The spinless Salpeter equation for a particle of mass 5 in a sum of two powers

In the continuum in three dimensions (ħ = c = 1), H = √(p² + 25) + V(r), with V = √r − 1/√r. Bound the lowest level E for ℓ = 0, 1 and 3. Gaps are relative to the kinetic energy, without the rest mass.

Bounds are rounded outwards (lower ones down, upper ones up). Gaps and other percentages come from the printed numbers.

Two local substitutes for the root give lower bounds. One is Herbst's inequality, which in the sector ℓ is |p| ≥ C/r with C = 2Γ(ℓ/2 + 1)²/Γ(ℓ/2 + ½)². It's applied after √(p² + 25) ≥ s|p| + 5√(1 − s²) for any s in [0, 1]. The other uses that the square root is operator monotone: for any φ(r), 25 + p² ≥ M = 25 + φ′ + (2ℓ + 2)φ/r − φ², so H ≥ V + √M if M ≥ 0. From above, the root lies below each tangent (25 + p² + μ²)/(2μ), which gives a Schrödinger operator, and Ritz's method can take it exactly in momentum space. All bounds are proved in interval arithmetic. Brackets show the gap to the best bound on the other side.

For ℓ = 0, where the kinetic energy is about 0.622 (uncertified):
- With C = 2/π and s = 0.48, V + 0.48C/r ≥ −0.2782, with its minimum at r ≈ 0.24, and the mass adds about 4.3863, so E ≥ 4.108 (109%).
- φ = 2.5 gives M = 5/r + 18.75 and E ≥ 4.641 (24%), tightest at r ≈ 0.41.
- φ = 3.75 − 1.282/(0.5 + r) gives M = 7.5/r + 10.9375 − 2.564/(r(0.5 + r)) + 9.615/(0.5 + r) − 0.361524/(0.5 + r)² and E ≥ 4.774 (2.3%), tightest at r ≈ 0.14 and 0.60.
- The best φ solves a Klein–Gordon problem: a validated node count shows 25 + p² ≥ max(4.7826 − V, 0)², so E ≥ 4.7826 (0.93%).
- The nonrelativistic tangent μ = 5 adds 5 to the level of p²/10 + V, at most −0.14780, so E ≤ 4.8522 (11%).
- The tangent μ = 5.58 adds about 5.03014 to the level of p²/11.16 + V, at most −0.20825, so E ≤ 4.8219 (6.3%).
- The radial function e^(−2.7r) has ⟨V⟩ = −29√15 √π/240 ≈ −0.82948 and ⟨p²⟩ = 7.29, so Jensen's inequality would put its kinetic term below 5.68243. Its momentum density, ∝ p²/(p² + 7.29)⁴, gives about 5.62404, so E ≤ 4.7946 (1.9%).
- Polynomials of 4, 6 and 8 terms times e^(−5r) give E ≤ 4.788465, 4.788382 and 4.788379 (1.2 s).
So 4.7826 ≤ E ≤ 4.788379, a gap of 0.93%. The last Ritz step gained under 0.1% of that.

For ℓ = 1, where the kinetic energy is about 0.551 (uncertified):
- With C = π/2 and s = 0.43, V + 0.43C/r ≥ 0.6048, with its minimum at r ≈ 0.66, and the mass adds about 4.5141, so E ≥ 5.118 (60%).
- φ = 2.4 gives M = 9.6/r + 19.24 and E ≥ 5.362 (15%), tightest at r ≈ 0.87.
- φ = 1.22 + 3.576r/(2 + r) gives M = 4.88/r + 23.5116 + 17.88/(2 + r) − 8.72544r/(2 + r) − 3.576r/(2 + r)² − 12.787776r²/(2 + r)² and E ≥ 5.4414 (1.0%), tightest at r ≈ 0.72 and 2.0.
- The best φ gives E ≥ 5.4459 (0.20%).
- The nonrelativistic tangent μ = 5 adds 5 to the level of p²/10 + V, at most 0.48801, so E ≤ 5.4881 (7.7%).
- The tangent μ = 5.54 adds about 5.02632 to the level of p²/11.08 + V, at most 0.43565, so E ≤ 5.4620 (2.9%).
- The radial function r e^(−2.5r) has ⟨V⟩ = −7√5 √π/256 ≈ −0.10837 and ⟨p²⟩ = 6.25, so Jensen's inequality would put its kinetic term below 5.59017. Its momentum density, ∝ p⁴/(p² + 6.25)⁶, gives about 5.56394, so E ≤ 5.4556 (1.8%).
- Polynomials of 4, 6 and 8 terms times r e^(−5r) give E ≤ 5.448653, 5.447009 and 5.447007 (1.4 s).
So 5.4459 ≤ E ≤ 5.447007, a gap of 0.20%. The last Ritz step gained 0.18% of that.

For ℓ = 3, where the kinetic energy is about 0.559 (uncertified):
- With C = 9π/8 and s = 0.43, V + 0.43C/r ≥ 1.4213, with its minimum at r ≈ 1.5, and the mass adds about 4.5141, so E ≥ 5.935 (32%).
- φ = 2.4 gives M = 19.2/r + 19.24 and E ≥ 6.062 (9.2%), tightest at r ≈ 1.7.
- φ = 3.46 − 2.578e^(−0.5r) gives M = 27.68/r + 13.0284 − 20.624e^(−0.5r)/r + 19.12876e^(−0.5r) − 6.646084e^(−r) and E ≥ 6.1118 (0.26%), tightest at r ≈ 1.1 and 2.1.
- The best φ gives E ≥ 6.11296 (0.050%).
- The nonrelativistic tangent μ = 5 adds 5 to the level of p²/10 + V, at most 1.148924, so E ≤ 6.14893 (6.4%).
- The tangent μ = 5.55 adds about 5.027252 to the level of p²/11.1 + V, at most 1.093967, so E ≤ 6.12122 (1.5%).
- The radial function r³ e^(−2.5r) has ⟨V⟩ = 9009√5 √π/65536 ≈ 0.544824 and ⟨p²⟩ = 6.25, so Jensen's inequality would put its kinetic term below 5.590170. Its momentum density, ∝ p⁸/(p² + 6.25)¹⁰, gives about 5.576480, so E ≤ 6.12131 (1.5%).
- Polynomials of 4, 6 and 8 terms times r³ e^(−4r) give E ≤ 6.1132684, 6.1132386 and 6.1132384 (2.0 s).
So 6.11296 ≤ E ≤ 6.1132384, a gap of 0.050%. The last Ritz step gained under 0.1% of that.

The step from ℓ = 0 to ℓ = 1 is therefore between 0.6575 and 0.6645.